Rotational levels of ¹²C¹⁴N up to J = 60

For the ²Σ⁺ state of ¹²C¹⁴N, with electron spin ignored, let ρ = r/(1.178 Å) > 0 be the scaled bond length and z = 1 − 1/ρ. At rotational quantum number J, in cm⁻¹,

H_J = 1.88(−d²/dρ² + J(J + 1)/ρ²) + V, V = 567000z² − 370000z³ − 880000z⁴ − 320000z⁵ + 10000000z⁶.

The constant B = 1.88 belongs to the reduced mass 6.4622 u. V was fitted to CCSD(T)/def2-TZVPP energies from 0.99 to 1.45 Å (rms error 10 cm⁻¹ about its unrounded minimum) and made to keep a single well outside that range; the rounded numbers define H_J.

Bound the lowest eigenvalue E(J) for J ≤ 60, and the rotational constant B₀ = 1.88⟨1/ρ²⟩ of the J = 0 state. All claims are about this model, not about experiment.

Bounds, including the coefficients of linear ones, the range of B₀'s percentage change and any figure marked "at least", are rounded outwards (lower ones down, upper ones up). Gaps and percentages come from the printed numbers.

By Sturm's theorem V ≥ 449500(z − 0.0003)² − 0.2 for all z < 1. The right side is Kratzer's potential, 449500/ρ² − 898730.3/ρ + 449230.1. Its 1/ρ² term joins the centrifugal one, leaving a Coulomb problem at any J. With g = 449500/1.88 = 239095.745 and n = ½ + √(g + (J + ½)²),

E(J) ≥ 449500·0.9997²·(1 − g/n²) − 0.2.

At J = 0, n = 489.474432 and E ≥ 917; at J = 60, n = 493.202745 and E ≥ 7669. The curve 448000z², also under V and with its own g = 238297.872, gives a lower bound β on the next level when n is raised by 1.

Trial functions ρ^p exp(−bρ) have rational moments. For J = 0 take p = 547.5 and b = 546, so that (1095 − k)⟨zᵏ⁺¹⟩ = (3 − 2k)⟨zᵏ⟩ + k⟨zᵏ⁻¹⟩ and ⟨z⟩ = 0.00274, ⟨z²⟩ = 0.000916581, ⟨z³⟩ = 4.175×10⁻⁶, ⟨z⁴⟩ = 2.507×10⁻⁶, ⟨z⁵⟩ = 3.82×10⁻⁹ and ⟨z⁶⟩ = 1.15×10⁻⁸. The kinetic energy is 1.88·546²/1094 = 512.302 and ⟨V⟩ = 519.701 − 1.545 − 2.206 − 0.001 + 0.115. The sum ε, rounded up below, is an upper bound, and with the variance σ² Temple's lower bound is ε − σ²/(β − ε).

J | Kratzer's bound | p | b | ε | σ² | β | Temple's bound
0 | 917 | 547.5 | 546 | 1028.37 | 625 | 2741 | 1028.00
15 | 1366 | 546.9 | 545 | 1477.17 | 639 | 3187 | 1476.79
30 | 2652 | 546.2 | 543 | 2763.45 | 654 | 4466 | 2763.05
45 | 4761 | 545.25 | 540 | 4875.58 | 679 | 6563 | 4875.17
60 | 7669 | 544.1 | 536 | 7794.47 | 715 | 9455 | 7794.03

At J = 60 the gap between the bounds, relative to the rotational energy 6766, is 1.9% with Kratzer's curve (200 ms) and 0.0065% with Temple's (60 ms, given β). Mixing in the powers ρ^(p−2) to ρ^(p+2) gives [7794.34184, 7794.34193], or 1.3×10⁻⁶% (5 ms, given β, p and b), and with ρ^(p−4) to ρ^(p+4) the gap is 1.5×10⁻⁷% (6 ms). Those nine functions give 1028.26302 ≤ E(0) ≤ 1028.26303, 1477.05830 ≤ E(15) ≤ 1477.05831, 2763.33210 ≤ E(30) ≤ 2763.33211, 4875.46358 ≤ E(45) ≤ 4875.46359 and 7794.34191 ≤ E(60) ≤ 7794.34192.

H_J is linear in λ = J(J + 1), so E is a minimum of linear functions and concave in λ. It lies above the chord from λ = 0 to 3660, and below the line given by the J = 0 trial function, whose ⟨1/ρ²⟩ is 1092²/(1095·1094). For all 61 values of J at once,

1028.26 + 1.84865λ ≤ E(J) ≤ 1028.37 + 1.87143λ.

At J = 30 (λ = 930) this reads 2747.5045 ≤ E ≤ 2768.7999. The chord loses 16 there, against 110 for Kratzer's curve.

B₀ is the slope at λ = 0, so it lies between the slopes of the chords on either side. The operator is just as well defined for the unphysical λ = ±¼. Thirteen functions give E ≥ 1027.79515571 at λ = −¼, E ≤ 1028.26302676 at 0 and E ≥ 1028.73089702 at ¼, so 1.8714810 ≤ B₀ ≤ 1.8714842. Zero-point motion thus changes the rotational constant of ¹²C¹⁴N by −0.4532% to −0.4529%. Dunham's first-order estimate, with ω = 2√(1.88·567000) and a₁ = −370000/567000 − 2, is B + 3B²(1 + a₁)/ω = 1.8715142, too high by at least 2.9×10⁻⁵.

Concavity also makes the rigid rotor E(0) + B₀λ an upper bound. Its certified excess, beside the usual centrifugal estimate (1.88²/567000)λ², is:

J | excess | estimate
15 | [0.36015, 0.36094] | 0.35905
30 | [5.4082, 5.4113] | 5.3914
45 | [26.7651, 26.7718] | 26.7100
60 | [83.541, 83.554] | 83.5016

At J = 60 the estimate is too low by at least 0.039.

Gaps and ratios use the printed bounds unless stated. Intermediate decimals and uncertified values are each rounded from full precision.